A ground-state mean from energy bounds: the transverse-field Ising model on an infinite decorated chain of three sites per cell

Each site has a spin ½ with Pauli matrices X, Y, Z, and a string is a product of these. H is the sum of h over all shifts of the site numbers by multiples of 3. Its ground-state energy is e₀ for each copy of h. Enclose ⟨O⟩ in any ground state that those shifts leave unchanged, for
  (a) h = −Z₁Z₂ − 3Z₁Z₅ − Z₂Z₃ − Z₂Z₆ − 3Z₃Z₅ − Z₃Z₆ − 5X₁ − X₂ − X₃
    O = X₁ + X₂ + X₃
  (b) h = −3Z₁Z₂ − 2Z₁Z₅ − Z₂Z₃ − 2Z₂Z₆ − 3Z₃Z₅ − Z₃Z₆ − X₁ − X₂ − X₃
    O = X₁ + X₂ + X₃
  (c) h = −4Z₁Z₂ − 2Z₁Z₅ − Z₂Z₃ − 4Z₂Z₆ − 4Z₃Z₅ − 2Z₃Z₆ − X₁ − X₂ − X₃
    O = X₁ + X₂ + X₃

Bounds are rounded outwards (lower ones down, upper ones up). Percentages come from the rounded numbers as printed.

(a) For an upper bound, take the state (unnormalized, with Z = 1 on ↑), repeated every three sites:
  2|↑↑↑⟩ + |↓↑↑⟩ on sites 1, 3 and 5, with ⟨X₁⟩ = 4/5, ⟨Z₁⟩ = ⟨Z₁Z₅⟩ = 3/5, ⟨X₃⟩ = ⟨X₅⟩ = 0, ⟨Z₃⟩ = ⟨Z₅⟩ = ⟨Z₃Z₅⟩ = 1
A term's mean is the product of its parts' means in the blocks. This gives ⟨h⟩ = −3/5 − 3·(3/5) − 1 − 1 − 3 − 1 − 5·(4/5) = −62/5 = −12.4.

From here on, consider only states that H's shifts leave unchanged, so that a string and its shifts have the same mean. If K = h + λO has ⟨K⟩ ≥ L in every such state, then in a ground state λ⟨O⟩ is at least L minus the trial energy.

For λ = 1, K = −Z₁Z₂ − 3Z₁Z₅ − Z₂Z₃ − Z₂Z₆ − 3Z₃Z₅ − Z₃Z₆ − 4X₁. On any set of mutually anticommuting strings P, Σ⟨P⟩² ≤ 1, because the operator Σ⟨P⟩P has the mean Σ⟨P⟩² and squares to that same number. These inequalities can be added with weights. The weighted sets
  3 × {Z₁Z₂, X₁}
  2 × {Z₂Z₃}
  8 × {Z₁Z₅, X₁}
  6 × {Z₃Z₅}
  2 × {Z₂Z₆}
  2 × {Z₃Z₆}
add up to 3⟨Z₁Z₂⟩² + 8⟨Z₁Z₅⟩² + 2⟨Z₂Z₃⟩² + 2⟨Z₂Z₆⟩² + 6⟨Z₃Z₅⟩² + 2⟨Z₃Z₆⟩² + 11⟨X₁⟩² ≤ 23. By Cauchy–Schwarz, with each squared coupling divided by its coefficient in that sum,
  ⟨K⟩² ≤ 23·(1/3 + 9/8 + 1/2 + 1/2 + 9/6 + 1/2 + 16/11) = 35903/264,
so ⟨O⟩ ≥ (−√(35903/264) + 12.4) ≥ 0.738.

For λ = −1, K = −Z₁Z₂ − 3Z₁Z₅ − Z₂Z₃ − Z₂Z₆ − 3Z₃Z₅ − Z₃Z₆ − 6X₁ − 2X₂ − 2X₃. The weighted sets
  3 × {Z₁Z₂, X₁}
  2 × {Z₂Z₃, X₂}
  9 × {Z₁Z₅, X₁}
  4 × {Z₃Z₅, X₃}
  2 × {Z₃Z₅, X₅}
  2 × {Z₂Z₆, X₂}
  2 × {Z₃Z₆, X₃}
add up to 3⟨Z₁Z₂⟩² + 9⟨Z₁Z₅⟩² + 2⟨Z₂Z₃⟩² + 2⟨Z₂Z₆⟩² + 6⟨Z₃Z₅⟩² + 2⟨Z₃Z₆⟩² + 12⟨X₁⟩² + 6⟨X₂⟩² + 6⟨X₃⟩² ≤ 24. By Cauchy–Schwarz,
  ⟨K⟩² ≤ 24·(1/3 + 9/9 + 1/2 + 1/2 + 9/6 + 1/2 + 36/12 + 4/6 + 4/6) = 208,
so ⟨O⟩ ≤ (√208 − 12.4) ≤ 2.023.

Hence 0.738 ≤ ⟨O⟩ ≤ 2.023, which is 21% of [−3, 3]. Numerically (uncertified, on a ring of 12 sites) ⟨O⟩ ≈ 1.074.

(b) For an upper bound, take the state, repeated every three sites:
  |↓↑↓⟩ + 7|↓↓↓⟩ on sites 3, 4 and 5, with ⟨X₃⟩ = ⟨X₅⟩ = 0, ⟨Z₃⟩ = ⟨Z₅⟩ = −1, ⟨X₄⟩ = 7/25, ⟨Z₄⟩ = −24/25, ⟨Z₃Z₅⟩ = 1, ⟨Z₄Z₅⟩ = 24/25
This gives ⟨h⟩ = −3·(24/25) − 2·(−24/25)·(−1) − (−1)·(−1) − 2·(−1)·(−1) − 3 − (−1)·(−1) − 7/25 = −12.08.

For λ = 1, K = −3Z₁Z₂ − 2Z₁Z₅ − Z₂Z₃ − 2Z₂Z₆ − 3Z₃Z₅ − Z₃Z₆. The weighted sets
  3 × {Z₁Z₂}
  1 × {Z₂Z₃}
  2 × {Z₁Z₅}
  3 × {Z₃Z₅}
  2 × {Z₂Z₆}
  1 × {Z₃Z₆}
add up to 3⟨Z₁Z₂⟩² + 2⟨Z₁Z₅⟩² + ⟨Z₂Z₃⟩² + 2⟨Z₂Z₆⟩² + 3⟨Z₃Z₅⟩² + ⟨Z₃Z₆⟩² ≤ 12. By Cauchy–Schwarz,
  ⟨K⟩² ≤ 12·(9/3 + 4/2 + 1 + 4/2 + 9/3 + 1) = 144,
so ⟨O⟩ ≥ (−√144 + 12.08) ≥ 0.080.

For λ = −1, K = −3Z₁Z₂ − 2Z₁Z₅ − Z₂Z₃ − 2Z₂Z₆ − 3Z₃Z₅ − Z₃Z₆ − 2X₁ − 2X₂ − 2X₃. The weighted sets
  3 × {Z₁Z₂, X₁}
  1 × {Z₂Z₃, X₂}
  1 × {Z₁Z₅, X₁}
  1 × {Z₁Z₅, X₅}
  3 × {Z₃Z₅, X₃}
  2 × {Z₂Z₆, X₂}
  1 × {Z₃Z₆, X₃}
add up to 3⟨Z₁Z₂⟩² + 2⟨Z₁Z₅⟩² + ⟨Z₂Z₃⟩² + 2⟨Z₂Z₆⟩² + 3⟨Z₃Z₅⟩² + ⟨Z₃Z₆⟩² + 4⟨X₁⟩² + 4⟨X₂⟩² + 4⟨X₃⟩² ≤ 12. By Cauchy–Schwarz,
  ⟨K⟩² ≤ 12·(9/3 + 4/2 + 1 + 4/2 + 9/3 + 1 + 4/4 + 4/4 + 4/4) = 180,
so ⟨O⟩ ≤ (√180 − 12.08) ≤ 1.337.

Hence 0.080 ≤ ⟨O⟩ ≤ 1.337, which is 21% of [−3, 3]. Numerically ⟨O⟩ ≈ 0.414.

(c) For an upper bound, take the state, repeated every three sites:
  |↓↓↓⟩ on sites 3, 4 and 5, with ⟨X₃⟩ = ⟨X₄⟩ = ⟨X₅⟩ = 0, ⟨Z₃⟩ = ⟨Z₄⟩ = ⟨Z₅⟩ = −1, ⟨Z₃Z₅⟩ = ⟨Z₄Z₅⟩ = 1
This gives ⟨h⟩ = −4 − 2·(−1)·(−1) − (−1)·(−1) − 4·(−1)·(−1) − 4 − 2·(−1)·(−1) = −17.

For λ = 1, K = −4Z₁Z₂ − 2Z₁Z₅ − Z₂Z₃ − 4Z₂Z₆ − 4Z₃Z₅ − 2Z₃Z₆. The weighted sets
  4 × {Z₁Z₂}
  1 × {Z₂Z₃}
  2 × {Z₁Z₅}
  4 × {Z₃Z₅}
  4 × {Z₂Z₆}
  2 × {Z₃Z₆}
add up to 4⟨Z₁Z₂⟩² + 2⟨Z₁Z₅⟩² + ⟨Z₂Z₃⟩² + 4⟨Z₂Z₆⟩² + 4⟨Z₃Z₅⟩² + 2⟨Z₃Z₆⟩² ≤ 17. By Cauchy–Schwarz,
  ⟨K⟩² ≤ 17·(16/4 + 4/2 + 1 + 16/4 + 16/4 + 4/2) = 289,
so ⟨O⟩ ≥ (−√289 + 17) ≥ 0.000.

For λ = −1, K = −4Z₁Z₂ − 2Z₁Z₅ − Z₂Z₃ − 4Z₂Z₆ − 4Z₃Z₅ − 2Z₃Z₆ − 2X₁ − 2X₂ − 2X₃. The weighted sets
  4 × {Z₁Z₂, X₁}
  1 × {Z₂Z₃, X₂}
  2 × {Z₁Z₅, X₁}
  4 × {Z₃Z₅, X₃}
  4 × {Z₂Z₆, X₂}
  2 × {Z₃Z₆, X₃}
add up to 4⟨Z₁Z₂⟩² + 2⟨Z₁Z₅⟩² + ⟨Z₂Z₃⟩² + 4⟨Z₂Z₆⟩² + 4⟨Z₃Z₅⟩² + 2⟨Z₃Z₆⟩² + 6⟨X₁⟩² + 5⟨X₂⟩² + 6⟨X₃⟩² ≤ 17. By Cauchy–Schwarz,
  ⟨K⟩² ≤ 17·(16/4 + 4/2 + 1 + 16/4 + 16/4 + 4/2 + 4/6 + 4/5 + 4/6) = 4879/15,
so ⟨O⟩ ≤ (√(4879/15) − 17) ≤ 1.036.

Hence 0.000 ≤ ⟨O⟩ ≤ 1.036, which is 17% of [−3, 3]. Numerically ⟨O⟩ ≈ 0.309.